The monomer–dimer gas on the floret pentagonal lattice with two types of bond

The infinite floret pentagonal lattice has sites A to I in each cell (r₁,r₂). With a bare letter meaning cell 0, the bonds of type 1 are the translates of A–B, A–D, A–I(0,−1), B–H(1,−1), C–F(−1,0), C–H(0,−1), D–H, E–F, E–H, F–G, G–H(1,0) and H–I; those of type 2 are the translates of B–E, C–D and G–I. Dimers cover bonds, no two sharing a site, with activity 2z on type 1 and z on type 2, where z = 2. Bound the pressure p = lim (ln Z)/N per site.

Bounds are rounded outwards (lower ones down, upper ones up), and the gaps between them come from the printed numbers.

By Heilmann–Lieb the matching polynomial's roots are real, with squares x ≤ 4×10 = 40, as a path continues along bonds of total weight at most 10. So p is the mean of g(x) = ½ ln(1 + 2x), whose derivatives alternate in sign. By Godsil, ⟨xᵏ⟩ counts closed walks of length 2k on the tree of self-avoiding paths, each outward step weighted by its activity over z.

From A or F, the paths of 1, 2, … steps weigh 6, 18, 144, 528, 1848, and the closed walks of 2, 4, … steps 6, 6² + 3×2×3 = 54, 6³ + 2×6×18 + 3×2×3² + 144 = 630, then 8790 and 135894.
From B, C, D, E, G or I, the paths of 1, 2, … steps weigh 5, 32, 112, 516, 2080, and the closed walks of 2, 4, … steps 5, 5² + 2×4 + 2×10 + 4 = 57, 5³ + 2×5×32 + 2×4² + 2×10² + 4² + 112 = 805, then 12457 and 201669.
From H, the paths of 1, 2, … steps weigh 12, 36, 144, 624, 3120, and the closed walks of 2, 4, … steps 12, 12² + 6×2×3 = 180, 12³ + 2×12×36 + 6×2×3² + 144 = 2844, then 46020 and 756492.
With six rings of 5 bonds per cell, of total weight 96, the mean first departs from that on the tree of all non-reversing paths at k = 5: 248806 − 10×96/9 = 746098/3.

For k = 0, 1, …, the moments mₖ = ⟨xᵏ⟩ begin 1, 6, 70, 2978/3, 46114/3, 746098/3, 4123302, 69435414. The means of (40 − x)xᵏ begin 34, 170, 5422/3, 73006/3, 366154, 17474014/3.

A Gauss, Radau or Lobatto rule replaces the spectrum by a few weighted nodes with the same moments up to order K, fixing none, one or both ends of x's range as nodes. The others are the roots of a polynomial that is orthogonal under the weight which vanishes at those ends. The rule integrates a Hermite interpolant of g, whose remainder has one sign, so rules with a node at 0 give lower bounds and the others upper bounds.
K = 1: Lobatto gives (17/20) g(0) + (3/20) g(40), so p ≥ 0.329.
   Gauss gives g(6), so p ≤ 1.283.
K = 2: Radau gives (17/35) g(0) + (18/35) g(35/3), so p ≥ 0.820.
   Radau gives (34/35) g(5) + (1/35) g(40) ≈ 1.165 + 0.063, so p ≤ 1.228.
K = 3: Lobatto gives 0.4502 g(0) + 0.54447 g(2711/255) + 0.005288 g(40) ≈ 0 + 0.8447 + 0.0116, so p ≥ 0.856.
   Gauss, from the roots of 51x² − 859x + 1584, gives 0.6918 g(2.108) + 0.3082 g(14.74) ≈ 0.571 + 0.527, so p ≤ 1.098.
K = 4: Radau, from the roots of 297x² − 6396x + 25483, gives 0.3099 g(0) + 0.47536 g(5.2775) + 0.21474 g(16.258) ≈ 0 + 0.5816 + 0.3771, so p ≥ 0.958.
   Radau, from the roots of 18309x² − 292587x + 489686, gives 0.6652 g(1.899) + 0.3339 g(14.08) + 0.0008735 g(40) ≈ 0.522 + 0.563 + 0.002, so p ≤ 1.087.
K = 5: Lobatto, from the roots of 244843x² − 5136784x + 19562029, gives 0.29952 g(0) + 0.47323 g(5.000) + 0.22715 g(15.98) + 0.00010260 g(40) ≈ 0 + 0.567 + 0.397 + 0.0002, so p ≥ 0.964.
   Gauss, from the roots of 23691x³ − 591792x² + 3407085x − 2534336, gives 0.46954 g(0.8710) + 0.34992 g(7.312) + 0.18054 g(16.80) ≈ 0.237 + 0.481 + 0.320, so p ≤ 1.038.

Gaps are relative to the last row's midpoint, p ≈ 1.01, and K = 9 is skipped.
K | p ≥ | p ≤ | gap/p
6 | 0.985 | 1.034 | 4.9%
7 | 0.988 | 1.021 | 3.3%
8 | 1.000 | 1.020 | 2.0%
10 | 1.0056 | 1.0134 | 0.77%
11 | 1.0061 | 1.0117 | 0.55%
These rules and 11 exact moments took 0.2 s. The Mayer series begins 6 − 70 + 11912/9 − 92228/3 ≈ −29483, with growing terms. At K = 8, knowing only x ≤ 80 gives p ≤ 1.020, and having no ceiling p ≤ 1.021, which multiply the gap by 1.0 and 1.1.

The covered share of the sites is ρ = ⟨zx/(1 + zx)⟩. Its derivatives in x alternate too, and the rules without the top node are Padé approximants. These are the first few.
ρ ≤ 6z/(1 + 6z) ≤ 0.9231
ρ ≥ 18z/(3 + 35z) ≥ 0.4931
ρ ≤ (306z + 1584z²)/(51 + 859z + 1584z²) ≤ 0.8573
ρ ≥ (1782z + 17586z²)/(297 + 6396z + 25483z²) ≥ 0.6425
ρ ≤ (142146z + 1892382z² + 2534336z³)/(23691 + 591792z + 3407085z² + 2534336z³) ≤ 0.8012
K = 11 gives 0.731 ≤ ρ ≤ 0.754. The Bethe approximation, which ignores rings, gives p ≈ 1.0103, and that is not excluded by the bounds.